Testing the harmonic approximation for a quartic-plus-sextic potential on the half-line

(a) A particle on the half-line x > 0, with ψ(0) = 0, has H = −d²/dx² + V with V = x⁶/4 − x⁴/4 (ħ²/2m = 1). E₀ is its lowest energy. Let C be the estimate of E₀ from the harmonic approximation at the minimum of V. Prove or refute the claim E₀ ≥ C.
(b) As in (a), with V = x⁶ − x⁴/4.
(c) As in (a), with V = 2x⁶ − x⁴/4.

Bounds are rounded outwards (lower ones down, upper ones up), and in the proof C is rounded towards E₀. Gaps and percentages come from the rounded numbers as printed.

(a) Writing ψ = xf(x) makes f a radial function in 3 dimensions, with ∇²f = f″ + 2f′/x and weight x².

V has its least value −1/27 at x = √6/3, where its second derivative in x is 4/3. So C = −1/27 + √(2/3) = √6/3 − 1/27 < 0.780.

For real W(x), integrating ‖f′ + Wf‖² by parts gives H = A†A + U, with A = d/dx + W and U = V + div W − W², where div W = W′ + 2W/x (it is enough to treat f that vanish near x = 0). As A†A ≥ 0, E₀ ≥ inf U, and a number lies under U if the difference can be written with no negative term. With W = ax, U = x⁶/4 − x⁴/4 − a²x² + 3a, and inf U is largest near a = 0.986. For W = x,
  div W = 3 and W² = x²
  U = x⁶/4 − x⁴/4 − x² + 3
  U − 7/4 = x⁶/4 − x⁴/4 − x² + 5/4 = (x² − 3/2)²(x²/4 + 15/32) + (1/32)(x² − 5/2)² ≥ 0
so E₀ ≥ 7/4 = 1.75. That exceeds C, so the claim is true here.

Upper bound. The mean energy of any trial state is at least E₀. The state f = e^(−ax²/2) has ⟨xⁿ⁺²⟩/⟨xⁿ⟩ = (n + 3)/(2a), and kinetic energy 3a/2. So ⟨H⟩ = 3a/2 + 105/(32a³) − 15/(16a²), which has a minimum near a = 1.47, and a = 3/2 gives E₀ ≤ 9/4 + 35/36 − 5/12 = 101/36 < 2.806.

A more flexible state does better. Take f = (1 + x²)φ with φ = e^(−9x²/8), so that f′/φ = −9x³/4 − x/4. Averaging over the normalized φ², ⟨xⁿ⁺²⟩/⟨xⁿ⟩ = 2(n + 3)/9, so ⟨x²⟩ = 2/3, ⟨x⁴⟩ = 20/27, ⟨x⁶⟩ = 280/243, ⟨x⁸⟩ = 560/243 and ⟨x¹⁰⟩ = 12320/2187. Then
  norm = ⟨x⁴ + 2x² + 1⟩ = 20/27 + 4/3 + 1 = 83/27
  kinetic = ⟨81x⁶/16 + 9x⁴/8 + x²/16⟩ = 35/6 + 5/6 + 1/24 = 161/24
  potential = ⟨x¹⁰/4 + x⁸/4 − x⁶/4 − x⁴/4⟩ = 3080/2187 + 140/243 − 70/243 − 5/27 = 3305/2187
and E₀ ≤ (161/24 + 3305/2187)/(83/27) < 2.674.

So 1.750 ≤ E₀ ≤ 2.674, a gap of 34% of the zero-point energy (2.68). Numerically (uncertified) E₀ ≈ 2.6394. On the same scale the lower bound misses it by 33%, and the upper bounds 2.806 and 2.674 by 6.2% and 1.3%. C ≈ 0.7795 lies below the numerical E₀ by 69% of that scale.

(b) V has its least value −1/432 at x = √6/6, where its second derivative in x is 1/3. So C = −1/432 + √(1/6) = √6/6 − 1/432 < 0.41.

With W = ax, U = x⁶ − x⁴/4 − a²x² + 3a, and inf U is largest near a = 1.54. For W = 2x,
  div W = 6 and W² = 4x²
  U = x⁶ − x⁴/4 − 4x² + 6
  U − 159/64 = x⁶ − x⁴/4 − 4x² + 225/64 = (x² − 5/4)²(x² + 9/4) + x²/16 ≥ 0
so E₀ ≥ 159/64 > 2.48. That exceeds C, so the claim is true here.

Upper bound. The state f = e^(−ax²/2) has ⟨xⁿ⁺²⟩/⟨xⁿ⟩ = (n + 3)/(2a), and kinetic energy 3a/2. So ⟨H⟩ = 3a/2 + 105/(8a³) − 15/(16a²), which has a minimum near a = 2.20, and a = 2 gives E₀ ≤ 3 + 105/64 − 15/64 = 141/32 < 4.41.

A more flexible state does better. Take f = (1 + 4x²/3)φ with φ = e^(−5x²/3), so that f′/φ = −40x³/9 − 2x/3. Averaging over the normalized φ², ⟨xⁿ⁺²⟩/⟨xⁿ⟩ = 3(n + 3)/20, so ⟨x²⟩ = 9/20, ⟨x⁴⟩ = 27/80, ⟨x⁶⟩ = 567/1600, ⟨x⁸⟩ = 15309/32000 and ⟨x¹⁰⟩ = 505197/640000. Then
  norm = ⟨16x⁴/9 + 8x²/3 + 1⟩ = 3/5 + 6/5 + 1 = 14/5
  kinetic = ⟨1600x⁶/81 + 160x⁴/27 + 4x²/9⟩ = 7 + 2 + 1/5 = 46/5
  potential = ⟨16x¹⁰/9 + 20x⁸/9 + x⁶/3 − x⁴/4⟩ = 56133/40000 + 1701/1600 + 189/1600 − 27/320 = 12501/5000
and E₀ ≤ (46/5 + 12501/5000)/(14/5) = 58501/14000 < 4.18.

So 2.48 ≤ E₀ ≤ 4.18, a gap of 41% of the zero-point energy (4.14). Numerically (uncertified) E₀ ≈ 4.138. On the same scale the lower bound misses it by 40%, and the upper bounds 4.41 and 4.18 by 6.6% and 1.0%. C ≈ 0.406 lies below the numerical E₀ by 90% of that scale.

(c) V has its least value −1/1728 at x = √3/6, where its second derivative in x is 1/6. So C = −1/1728 + √(1/12) = √3/6 − 1/1728 < 0.289.

With W = ax, U = 2x⁶ − x⁴/4 − a²x² + 3a, and inf U is largest near a = 1.87. For W = 2x,
  div W = 6 and W² = 4x²
  U = 2x⁶ − x⁴/4 − 4x² + 6
  U − 18/5 = 2x⁶ − x⁴/4 − 4x² + 12/5 = 2x²(x² − 1)² + (15/4)(x² − 4/5)² ≥ 0
so E₀ ≥ 18/5 = 3.6. That exceeds C, so the claim is true here.

Upper bound. The state f = e^(−ax²/2) has ⟨xⁿ⁺²⟩/⟨xⁿ⟩ = (n + 3)/(2a), and kinetic energy 3a/2. So ⟨H⟩ = 3a/2 + 105/(4a³) − 15/(16a²), which has a minimum near a = 2.65, and a = 3 gives E₀ ≤ 9/2 + 35/36 − 5/48 = 773/144 < 5.369.

A more flexible state does better. Take f = (1 + 5x²/4)φ with φ = e^(−15x²/8), so that f′/φ = −75x³/16 − 5x/4. Averaging over the normalized φ², ⟨xⁿ⁺²⟩/⟨xⁿ⟩ = 2(n + 3)/15, so ⟨x²⟩ = 2/5, ⟨x⁴⟩ = 4/15, ⟨x⁶⟩ = 56/225, ⟨x⁸⟩ = 112/375 and ⟨x¹⁰⟩ = 2464/5625. Then
  norm = ⟨25x⁴/16 + 5x²/2 + 1⟩ = 5/12 + 1 + 1 = 29/12
  kinetic = ⟨5625x⁶/256 + 375x⁴/32 + 25x²/16⟩ = 175/32 + 25/8 + 5/8 = 295/32
  potential = ⟨25x¹⁰/8 + 295x⁸/64 + 11x⁶/8 − x⁴/4⟩ = 308/225 + 413/300 + 77/225 − 1/15 = 2719/900
and E₀ ≤ (295/32 + 2719/900)/(29/12) = 88127/17400 < 5.065.

So 3.600 ≤ E₀ ≤ 5.065, a gap of 29% of the zero-point energy (5.02). Numerically (uncertified) E₀ ≈ 5.0193. On the same scale the lower bound misses it by 28%, and the upper bounds 5.369 and 5.065 by 7.0% and 0.91%. C ≈ 0.2881 lies below the numerical E₀ by 94% of that scale.